Free energy of the spin-½ XXZ model on the kagome lattice at T = 12

The infinite kagome lattice has sites A, B and C in each cell (x,y). The bonds are A–B, A–B(−1,0), A–C, A–C(0,−1), B–C, B–C(1,−1) and their translates, where a bare letter means cell 0. Each site has Pauli matrices X, Y, Z, and H is the sum of XᵢXⱼ + YᵢYⱼ + 4 ZᵢZⱼ over bonds. Bound f = −T ln tr e^(−H/T) per site.

Bounds are rounded outwards (lower ones down, upper ones up). Gaps and their scale Δ come from the printed numbers, and Δ is rounded up.

Cover the lattice with copies of a tile of N sites. The product of their Gibbs states gives Nf ≤ −T ln tr e^(−H_tile/T) + ⟨cut bonds⟩ (Gibbs–Bogoliubov). For a lower bound, put bonds related by H's symmetries in one class, and divide each coupling in the tile by the share of its class that the tiles keep. H is then the mean of that tiling's symmetric images, and as f is concave in H, Nf is at least the scaled tile's free energy.

The tile 1 = A, 2 = B, 3 = C has these levels, with Sᶻ = ΣZᵢ/2.
Sᶻ = ±1/2: on ↑↑↓, ↑↓↑, ↓↑↑, [−4, 2, 2; 2, −4, 2; 2, 2, −4] gives −6 (×2), 0
Sᶻ = ±3/2: 12
The trace is 4e^(1/2) + 2 + 2e^(−1) ≈ 9.33064, and the cut bonds average zero, so f ≤ −8.9332. Scaling 1–2, 1–3, 2–3 by 2 makes the trace 4e^(1) + 2 + 2e^(−2) ≈ 13.144, so f ≥ −10.3039.

These are the bounds from the most compact tiles found, with times that leave out that search.
N | bonds kept | f ≥ | f ≤ | time
3 | 3 of 6 | −10.3039 | −8.9332 | 0.01 s
6 | 7 of 12 | −10.2095 | −9.0565 | 0.02 s
9 | 12 of 18 | −9.9504 | −9.1321 | 0.06 s
12 | 18 of 24 | −9.8201 | −9.2317 | 2 s

Now order the sites by y, then x, then letter. Give each a shield, a few earlier sites, and let h be its bonds to earlier sites. By strong subadditivity, f is at least the mean over sites of ⟨h⟩ − T[S(site and shield) − S(shield)]. Each term alone is at least −T ln λmax(R), where R is e^(−h/T) traced over the site.
A has the earlier neighbours B(−1,0), C(0,−1), and R has eigenvalues 2.000, 2.071, 2.5052 (×2). Its shield then grows by C(1,−1), C(−1,0), C(2,−1).
B has the earlier neighbours A, C(1,−1), and R has eigenvalues 2.000, 2.071, 2.5052 (×2). Its shield then grows by C(2,−1), C(−1,0), C(3,−1).
C has the earlier neighbours B, A, and R has eigenvalues 2.000, 2.071, 2.5052 (×2). Its shield then grows by C(−1,0), C(2,−1), C(−2,0).
So −4 ln(2.5052 × 2.5052 × 2.5052) gives f ≥ −11.03. The Markov entropy decomposition instead minimizes that mean over density matrices that agree wherever their images under H's symmetries overlap, with shields grown to k sites. Its gap to the best tiling's f ≤ −9.2317 is given relative to Δ = 1.23, the most that the best lower bound lets f lie below −T ln 2.
k | unknown averages | f ≥ | gap/Δ | time
2 | 4 | −9.6393 | 33% | 0.2 s
3 | 32 | −9.5502 | 26% | 0.3 s
4 | 137 | −9.5471 | 26% | 0.7 s
5 | 652 | −9.5466 | 26% | 4 s

These are some uncertified averages in the density matrices that attain those bounds, with a dash where none of them holds the sites.
average | k = 2 | k = 3 | k = 5
⟨XX⟩ on A, B | −0.091 | −0.091 | −0.091
⟨ZZ⟩ on A, B | −0.241 | −0.229 | −0.228
⟨ZZ⟩ on A, C(1,−1) | 0.760 | 0.070 | 0.053
⟨ZZ⟩ on B(−1,0), C(1,−1) | – | −0.085 | −0.009
⟨ZZ⟩ on C(0,−1), C(1,−1) | – | −0.006 | −0.023
⟨ZZ⟩ on A, C(2,−1) | – | 0.374 | 0.004

For comparison, the high-temperature series −T ln 2 − 18T⁻¹ + 36T⁻² + 125T⁻³ is no bound. It is set beside the bounds on f here.
T | k = 4 ≥ | tiles ≤ | series
48 | −33.631 | −33.539 | −33.629
24 | −17.319 | −17.146 | −17.314
12 | −9.548 | −9.231 | −9.495
6 | −6.136 | −5.606 | −5.580
3 | −4.801 | −4.028 | 0.550